Density-matrix bounds for the prop-2-eniminium ion (H₂CCHCHNH₂⁺) as the C2–C3 bond stretches, (6e, 6o)

The model geometry is planar Cs, with these bond lengths in Å: C1–C2 1.34; C2–C3 1.42; C3–N 1.29; C1–H1 1.08; C1–H2 1.08; C2–H3 1.08; C3–H4 1.09; N–H5 1.02; N–H6 1.02. Angles: C3–C2–C1 122°, N–C3–C2 124°, H3–C2–C1 121°, H1–C1–C2 121°, H2–C1–C2 122°, H4–C3–C2 118°, H5–N–C3 121°, H6–N–C3 122°. Dihedrals: N–C3–C2–C1 180°, C3–C2–C1–H1 180°, H5–N–C3–C2 0°. From there C2–C3 is set to r = 1.2, 1.42, 1.7, 2.1, 2.4, 2.8 and 3.5 Å, the pieces moving rigidly. At each point H is the Coulomb Hamiltonian of 6 electrons in the 6 natural orbitals of a ¹A′ CASSCF/6-31G solution, with 12 inner orbitals (11 a′, 1 a″) kept full. This finite model is defined by its integrals in double precision, and its lower bounds say nothing about the continuum.

Orbitals at 1.42 Å (Cs labels; main atomic weights):
1 (a′): σ(C2–C3); C3 2p 33%, C2 2p 28%, C2 2s 19%
2 (a′): σ(C2–H3); C2 2p 49%, H3 1s 37%
3 (a″): π(C3–N); N 2p 72%, C3 2p 27%
4 (a″): π*(C3–N); C3 2p 59%, N 2p 27%
5 (a′): σ*(C2–H3); H3 1s 54%, C2 2p 23%
6 (a′): σ*(C2–C3); C2 2p 38%, C3 2p 24%, C3 2s 20%

E(r) is H's lowest singlet eigenvalue, in millihartree (mEh) from −171.231 hartree. The correlation energy will mean its depth below the restricted Hartree–Fock solution of H that is reached from Φ, the closed-shell determinant of these orbitals with most weight in that state. How do the lower bounds hold up along this path, and do MP2 or coupled cluster fall below them?

Energy bounds are rounded outwards (lower ones down, upper ones up), and MP2, CCSD and CCSD(T) energies towards E. The bounds' gaps, and the percentages that follow, come from the printed numbers.

⟨H⟩ is linear in the one- and two-electron density matrices (the moments), so its minimum under conditions that every state obeys is a lower bound, here certified in interval arithmetic. The minimizing moments are called the optimum. With annihilators a, occupations n = a†a and their total N, ⟨B†B⟩ ≥ 0 for any linear combination B of monomials aa (D), a†a† (Q) or a†a (G). For aaa (T1) or a†aa (T2), the three-electron terms cancel in ⟨B†B + BB†⟩ ≥ 0. The moments are spin-invariant, and obey the sum rules ⟨X(N − 6)⟩ = ⟨XS_z⟩ = 0 for X = 1 or a†a.

Full CI gives the trial state Ψ (¹A′), which is numerically exact, so the gaps below are the lower bounds' own slack.
r | natural occupations | weight of Φ | correlation energy | E ≤
1.2 Å | 1.99 1.98 1.95 0.05 0.02 0.01 | 0.97 | 46.5 | 16.522
1.42 Å | 1.99 1.98 1.95 0.05 0.02 0.01 | 0.96 | 54.5 | −54.672
1.7 Å | 1.98 1.97 1.94 0.06 0.03 0.02 | 0.95 | 66.1 | −32.125
2.1 Å | 1.98 1.93 1.92 0.08 0.07 0.02 | 0.92 | 81.1 | 34.207
2.4 Å | 1.98 1.93 1.85 0.15 0.07 0.02 | 0.89 | 92.8 | 75.765
2.8 Å | 1.98 1.93 1.71 0.29 0.07 0.02 | 0.82 | 113 | 114.721
3.5 Å | 1.98 1.92 1.34 0.66 0.08 0.02 | 0.63 | 166 | 144.533

Lower bounds, with each gap as a share of the correlation energy:
r | DQ | DQG | DQG+T1 | DQG+T1+T2
1.2 Å | −37.3 (116%) | 14.872 (3.5%) | 16.345 (0.38%) | 16.514 (0.017%)
1.42 Å | −119.0 (118%) | −57.25 (4.7%) | −54.959 (0.53%) | −54.692 (0.037%)
1.7 Å | −121.0 (134%) | −35.56 (5.2%) | −32.596 (0.71%) | −32.171 (0.070%)
2.1 Å | −248 (348%) | 29.70 (5.6%) | 33.458 (0.92%) | 34.110 (0.12%)
2.4 Å | −349 (458%) | 70.30 (5.9%) | 74.862 (0.97%) | 75.644 (0.13%)
2.8 Å | −458 (507%) | 108.16 (5.8%) | 113.862 (0.76%) | 114.609 (0.099%)
3.5 Å | −617 (459%) | 138.95 (3.4%) | 144.150 (0.23%) | 144.495 (0.023%)
mean seconds | 0.03 | 0.05 | 0.1 | 0.5

Next is the DQG optimum, uncertified. An eigenvalue is the least value of a condition's mean square over B with coefficients of norm 1 (– if above −10⁻⁵).
r | DQG gap | largest difference from Ψ's occupations | T1 eigenvalue | T2 eigenvalue | gap closed by T1
1.2 Å | 1.650 | 0.0009 | −0.0020 | −0.0042 | 89%
1.42 Å | 2.578 | 0.0019 | −0.0025 | −0.0037 | 89%
1.7 Å | 3.435 | 0.0032 | −0.0041 | −0.0064 | 86%
2.1 Å | 4.507 | 0.0050 | −0.0076 | −0.011 | 83%
2.4 Å | 5.465 | 0.0067 | −0.010 | −0.015 | 83%
2.8 Å | 6.561 | 0.0090 | −0.013 | −0.019 | 87%
3.5 Å | 5.583 | 0.037 | −0.016 | −0.021 | 93%

At 1.42 Å, Ψ has the leading weights |222000⟩ 0.960, |220200⟩ 0.024, |202020⟩ 0.0060 (digits are occupations of that point's natural orbitals, in order). The DQG optimum violates T2, for example on orbitals 1 [σ(C2–C3)], 2 [σ(C2–H3)], 3 [π(C3–N)] and 6 [σ*(C2–C3)]. Take B₁ = a†₃↓a₆↑a₂↑ and B₂ = a†₃↓a₆↑a₁↑ (braces are anticommutators).
rounded mean of | Ψ | DQG
{B₁†, B₁} = n₂↑(1−n₃↓)n₆↑ + (1−n₂↑)n₃↓(1−n₆↑) = n₃↓ − n₂↑n₃↓ + n₂↑n₆↑ − n₃↓n₆↑ | 0.0072 | 0.0067
{B₂†, B₂} = n₁↑(1−n₃↓)n₆↑ + (1−n₁↑)n₃↓(1−n₆↑) | 0.0015 | 0.0012
{B₁†, B₂} = [(1−n₃↓)n₆↑ − n₃↓(1−n₆↑)]a†₂↑a₁↑ = −(n₃↓ − n₆↑)a†₂↑a₁↑ | 0.0026 | 0.0040
In the last column the cross term's size exceeds the Cauchy–Schwarz limit √(0.0067×0.0012) = 0.0028. For B = B₁ − 2B₂, ⟨B†B + BB†⟩ = 0.0067 + 4×0.0012 − 4×0.0040 = −0.0045, against 0.0028 in Ψ. Alone, this 2×2 block gives E ≥ −57.19, closing 2.3% of the gap.

That optimum also violates T1, for example on orbitals 1 [σ(C2–C3)], 2 [σ(C2–H3)], 4 [π*(C3–N)] and 6 [σ*(C2–C3)]. Take B₁ = a₆↑a₄↓a₂↑ and B₂ = a₆↑a₄↓a₁↑.
rounded mean of | Ψ | DQG
{B₁†, B₁} = n₂↑n₄↓n₆↑ + (1−n₂↑)(1−n₄↓)(1−n₆↑) = 1 − n₂↑ − n₄↓ − n₆↑ + n₂↑n₄↓ + n₂↑n₆↑ + n₄↓n₆↑ | 0.0073 | 0.0067
{B₂†, B₂} = n₁↑n₄↓n₆↑ + (1−n₁↑)(1−n₄↓)(1−n₆↑) | 0.0016 | 0.0013
{B₁†, B₂} = [n₄↓n₆↑ − (1−n₄↓)(1−n₆↑)]a†₂↑a₁↑ = −(1 − n₄↓ − n₆↑)a†₂↑a₁↑ | 0.0026 | 0.0040
In the last column the cross term's size exceeds the Cauchy–Schwarz limit √(0.0067×0.0013) = 0.0030. For B = B₁ − 2B₂, ⟨B†B + BB†⟩ = 0.0067 + 4×0.0013 − 4×0.0040 = −0.0041, against 0.0033 in Ψ. Alone, this 2×2 block gives E ≥ −57.20, closing 1.9% of the gap.

At 2.8 Å, where the DQG gap is largest in mEh, Ψ has the leading weights |222000⟩ 0.819, |220200⟩ 0.132, |202020⟩ 0.027. The DQG optimum violates T2, for example on orbitals 2 [π(C3–N)], 4 [σ*(C2–C3)] and 5 [π*(C3–N)]. For B = a†₄↓a₅↑a₂↑, {B†, B} = n₂↑(1−n₄↓)n₅↑ + (1−n₂↑)n₄↓(1−n₅↑) = n₄↓ − n₂↑n₄↓ + n₂↑n₅↑ − n₄↓n₅↑ has the rounded mean 0.000 in Ψ, but −0.006 in that optimum. Alone, this inequality gives E ≥ 109.24, closing 16% of the gap.

That optimum also violates T1, for example on orbitals 2 [π(C3–N)], 3 [σ(C2–C3)] and 5 [π*(C3–N)]. For B = a₅↓a₃↑a₂↑, {B†, B} = n₂↑n₃↑n₅↓ + (1−n₂↑)(1−n₃↑)(1−n₅↓) = 1 − n₂↑ − n₃↑ − n₅↓ + n₂↑n₃↑ + n₂↑n₅↓ + n₃↑n₅↓ has the rounded mean 0.000 in Ψ, but −0.007 in that optimum. Alone, this inequality gives E ≥ 109.20, closing 16% of the gap.

At 3.5 Å, Ψ has the leading weights |222000⟩ 0.635, |220200⟩ 0.311, |202020⟩ 0.023. The DQG optimum violates T1, for example on orbitals 2 [π(C3–N)], 3 [σ(C2–C3)] and 5 [π*(C3–N)]. For B = a₅↓a₃↑a₂↑, {B†, B} = n₂↑n₃↑n₅↓ + (1−n₂↑)(1−n₃↑)(1−n₅↓) = 1 − n₂↑ − n₃↑ − n₅↓ + n₂↑n₃↑ + n₂↑n₅↓ + n₃↑n₅↓ has the mean 0.001 in Ψ, but −0.007 in that optimum. Alone, this inequality, the better of two tried, gives E ≥ 139.54, closing 11% of the gap.

MP2, CCSD (iterated from the CISD amplitudes) and CCSD(T) are floating-point values for the same H, on the restricted Hartree–Fock solution that Φ relaxes to. A value below a lower bound is marked with the first rung that shows it. A ? means that the printed bounds do not decide. Unmarked values lie above E.
r | HOMO–LUMO gap (hartree) | MP2 | CCSD | CCSD(T)
1.2 Å | 0.71 | 31.3 | 16.566 | 16.536
1.42 Å | 0.76 | −36.4 | −54.576 | −54.646
1.7 Å | 0.74 | −8.8 | −31.88 | −32.054
2.1 Å | 0.70 | 65.0 | 34.81 | 34.365
2.4 Å | 0.55 | 113.1 | 76.78 | 75.97
2.8 Å | 0.41 | 164.0 | 116.55 | 114.684 ?
3.5 Å | 0.25 | 222.3 | 147.1 | 138.7 < DQG
CCSD(T) is below this H's exact energy at 3.5 Å, by at least 144.495 − 138.7 = 5.795 mEh (3.5% of the correlation energy).

One point's lower bound and another's upper bound enclose E(3.5 Å) − E(1.42 Å), which the trial energies put at 199.205.
conditions | at least | at most | width over that
DQG | 138.95 − (−54.672) = 193.622 | 144.533 − (−57.25) = 201.783 | 4.1%
DQG+T1 | 144.150 − (−54.672) = 198.822 | 144.533 − (−54.959) = 199.492 | 0.34%
DQG+T1+T2 | 144.495 − (−54.672) = 199.167 | 144.533 − (−54.692) = 199.225 | 0.029%
DQG proves that 1.42 Å is the lowest of these points in this orbital space, whereas DQ cannot rule out 1.7 Å, 2.1 Å, 2.4 Å, 2.8 Å or 3.5 Å.